Two-sided bounds on the π ionization energies of CH₂CHCHCHCHS

C₅H₆S is the planar all-trans zigzag CH₂–CH–CH–CH–CH–S, numbered 1 to 6 in that order. Its chain bonds lie in the yz plane at ±30° to +y, with the even atoms towards +z, and all its angles are 120°. It has C1–C2 = 1.35, C2–C3 = 1.45, C3–C4 = 1.37, C4–C5 = 1.44, C5–S6 = 1.65 and C–H = 1.09 Å. Ĥ is the Coulomb Hamiltonian of 6 π electrons (46 more are frozen) in 6 orbitals: π₁² π₂² π₃² of Hartree–Fock (RHF) in cc-pVDZ, and the 3 virtual π combinations closest to the STO-3G space. Its rounded integrals define a finite-basis problem, not the continuum one. Energies are in eV, with totals counted from E(RHF) = −590.321 Eh. The Fock levels are π₁ −13.21 (27% each on C3 and C4), π₂ −11.21, π₃ −8.50 (32% on S6), π₄ 2.71 (28% on C5), π₅ 6.88 (27% on C1) and π₆ 10.16 (31% on C3). Percentages are uncertified weights of orbitals on atoms and, below, of vectors in excitations i → a of the RHF determinant (only the largest are listed).

ψ is the lowest of 175 ¹A′ states (in Cs). Bound the vertical ionization energies I₁ ≤ I₂ ≤ …, counted within each symmetry, to ²A″ states of C₅H₆S⁺ in the same orbitals, with trial spaces of up to n + 1 holes and n particles (1h, 2h1p, …) and sharp floors under higher levels. Bounds are rounded outwards. Widths are taken from the printed bounds; other table entries, intermediate steps and diagnostics use unrounded values.

As exceptions, the intervals for I + ε and comparisons between bounds come from the printed numbers. In the tables, the Ritz value θ₁ is an upper bound, and so is rounded up.

A converged Temple bound fixes ψ's energy at −1.9496. Counted from there, Ritz values θ_j are upper bounds on I_j. Let W be the Gram matrix of their residuals, with W₁₁ = σ₁². Let β_m be level m + 1, rounded down after an untimed diagonalization and proved by a Cholesky factorization, so that I_(m+1) ≥ β_m. If θ_m < β_m, the eigenvalues of the m×m matrix θ_j δ_jk − W_jk/√((β_m − θ_j)(β_m − θ_k)) are lower bounds on I₁ to I_m (Lehmann; Temple for m = 1).

²A″ has 210 states, beginning with 88% π₃ hole, 70% π₂ hole, 67% π₁ hole and 53% π₃² → π₄, and β₁ = 10.78, β₂ = 12.27 and β₃ = 13.54. The bare π₃ hole has θ = 8.500 + 1.950, and 25% of its variance is from 2h1p terms; its largest part is 12% π₂ π₃ → π₄. At 3h2p, θ₁ = 8.724, θ₂ = 10.928, W₁₁ = 2.442, W₂₂ = 3.977 and |W₁₂| = 0.1343. Temple gives I₁ ≥ 8.724 − 2.442/(10.78 − 8.724) ≈ 7.53. For m = 2 the diagonal is 8.724 − 2.442/3.546 = 8.04 and 10.928 − 3.977/1.342 = 7.96, and the coupling 0.1343/√(3.546×1.342) = 0.0616, so I₁ ≥ 7.92 and I₂ ≥ 8.07.
space | size | ms | θ₁ | σ₁ | I₁ ≥ (m = 1) | I₁ ≥ (m = 2) | I₁ ≥ (m = 3) | I₂ without β₁ | I₃ without β₂
1h | 3 | 0.8 | 10.45 | 5.56 | −83.11 | – | – | ≤ 13.16 | ≤ 15.16
2h1p | 30 | 0.6 | 9.75 | 4.72 | −11.82 | −45.01 | – | [0.90, 11.90] | ≤ 13.55
3h2p | 105 | 3 | 8.73 | 1.56 | 7.53 | 7.92 | 7.96 | [8.21, 10.93] | [9.50, 12.47]
4h3p | 180 | 5 | 8.68 | 1.00 | 8.20 | 8.39 | 8.46 | [10.46, 10.81] | [11.33, 12.32]
5h4p | 207 | 5 | 8.6524 | 0.0361 | 8.6517 | 8.6520 | 8.6521 | [10.7790, 10.7823] | [12.2707, 12.2767]
At 4h3p, m = 3 is 2.2 times as tight as Temple.

The best bounds, including those from β, compare with Koopmans' theorem (ε is the Fock level, as rounded) as follows, for the distinct tabulated levels enclosed to within 2 eV:
state | largest part | I | width/I | Koopmans' −ε | I + ε
1 ²A″ | 88% π₃ hole | [8.6521, 8.6524] | 0.0035% | 8.50 | [0.1521, 0.1524]
2 ²A″ | 70% π₂ hole | [10.78, 10.7823] | 0.021% | 11.21 | [−0.4300, −0.4277]
3 ²A″ | 67% π₁ hole | [12.2707, 12.2767] | 0.049% | 13.21 | [−0.9393, −0.9333]